The shared triton in protonated cis-glyoxal

In protonated cis-glyoxal (SMILES O=CC=[OH+]), let x be the part of the nuclei's displacement that changes sign when the triton moves from one O to the other, and y the accompanying part that does not, in mass-weighted units of 0.822 and 0.545 √u Å. In cm⁻¹, on the whole plane,

H = −25 ∂²/∂x² − 56.8 ∂²/∂y² + V(x) + 3560(y − x²)², V = −2714x² + 1560x⁴.

The surface was fitted to MP2/def2-TZVPP energies near the valley, for |x| ≤ 1 (rms error 100 cm⁻¹); the rounded numbers define H. With other modes frozen and an approximate barrier, its splittings can be far from the molecule's. Bound the lowest levels that are even and odd in x, E₀ and E₁, and δ = E₁ − E₀. All claims are about this model, not about experiment.

Bounds, including intermediate ones, derived ones and any figure marked "at least", are rounded outwards (lower ones down, upper ones up). Percentages and values of δ come from the printed numbers.

The valley y = x² has minima of −1180.4 at x = ±0.933. At each x, the motion in y is an oscillator with ground energy √(56.8·3560) ≥ 449.675. Replacing it by that number lowers H (Brattsev and Epstein's form of the Born–Oppenheimer bound). The remaining −25 d²/dx² + V has certified levels above −828.529 and −827.518, so E₀ and E₁ are at least −378.854 and −377.843.

The same oscillator state, f(x)exp(−a(y − x²)²/2) with a = √(3560/56.8), gives Born and Huang's upper bounds. Its dependence on x adds 2·25·ax² ≤ 395.9x² to V, and the levels are at most −92.859 and −88.069. Holding the Gaussian at y = 0.73 instead turns V into 1897.124 − 7911.6x² + 5120x⁴, and gives −97.844 and −97.817.

For a convergent lower bound, set aside 0.2 of the spring as a fixed oscillator:

3560(y − x²)² = 712(y − 0.73)² + 2848S² − (712/0.8)(x² − 0.73)², S = y − 0.73 − (x² − 0.73)/0.8.

V plus the negative term is about −17900.98 + 5419.4x² + 670(x² − 5.1)². So H is two oscillators, with quanta 736.17 and 402.20, plus squares. Bazley and Fox's S² ≥ SPS, with P the projector on products of N states in x, of one parity, and L in y, and the like for the other square, leaves a finite matrix. The upper ends are Ritz values in (N + 1) × (L + 1) states. Past 8 × 6, each row is the tightest on E₀ of three sizes tried.

N × L | E₀ | E₁ | δ | time
3 × 2 | [−12802, 41] | [−12014, −36] | [−12055, 12766] | 20 ms
4 × 3 | [−11215, −124] | [−10404, −163] | [−10280, 11052] | 20 ms
6 × 4 | [−7897, −217] | [−7037, −218] | [−6820, 7679] | 30 ms
8 × 6 | [−4402, −224] | [−3513, −223] | [−3289, 4179] | 40 ms
11 × 8 | [−225.04, −224.78] | [−223.83, −223.60] | [0.95, 1.44] | 70 ms
15 × 11 | [−224.8384, −224.8315] | [−223.6601, −223.6532] | [1.171, 1.186] | 200 ms
15 × 19 | [−224.833123, −224.833086] | [−223.654759, −223.654738] | [1.178327, 1.178385] | 500 ms

This passes the adiabatic lower bound at 11 × 8. Relative to the zero-point energy 956, that bound is off by 16%, Born and Huang's by 14% and the fixed Gaussian's by 13%. For this model of protonated cis-glyoxal with a triton, the best bounds above give 1.178327 ≤ δ ≤ 1.178385. Differences of one-sided bounds are not bounds: the valley alone gives δ ≈ 1.011 (too low), Born and Huang's state gives δ ≈ 4.79 (too high) and the fixed Gaussian gives δ ≈ 0.027 (too low). E₀ lies below the saddle's energy plus the zero-point energy in y, by at least 670.

Gaps and ratios use the printed bounds unless stated. Intermediate decimals and uncertified values are each rounded from full precision.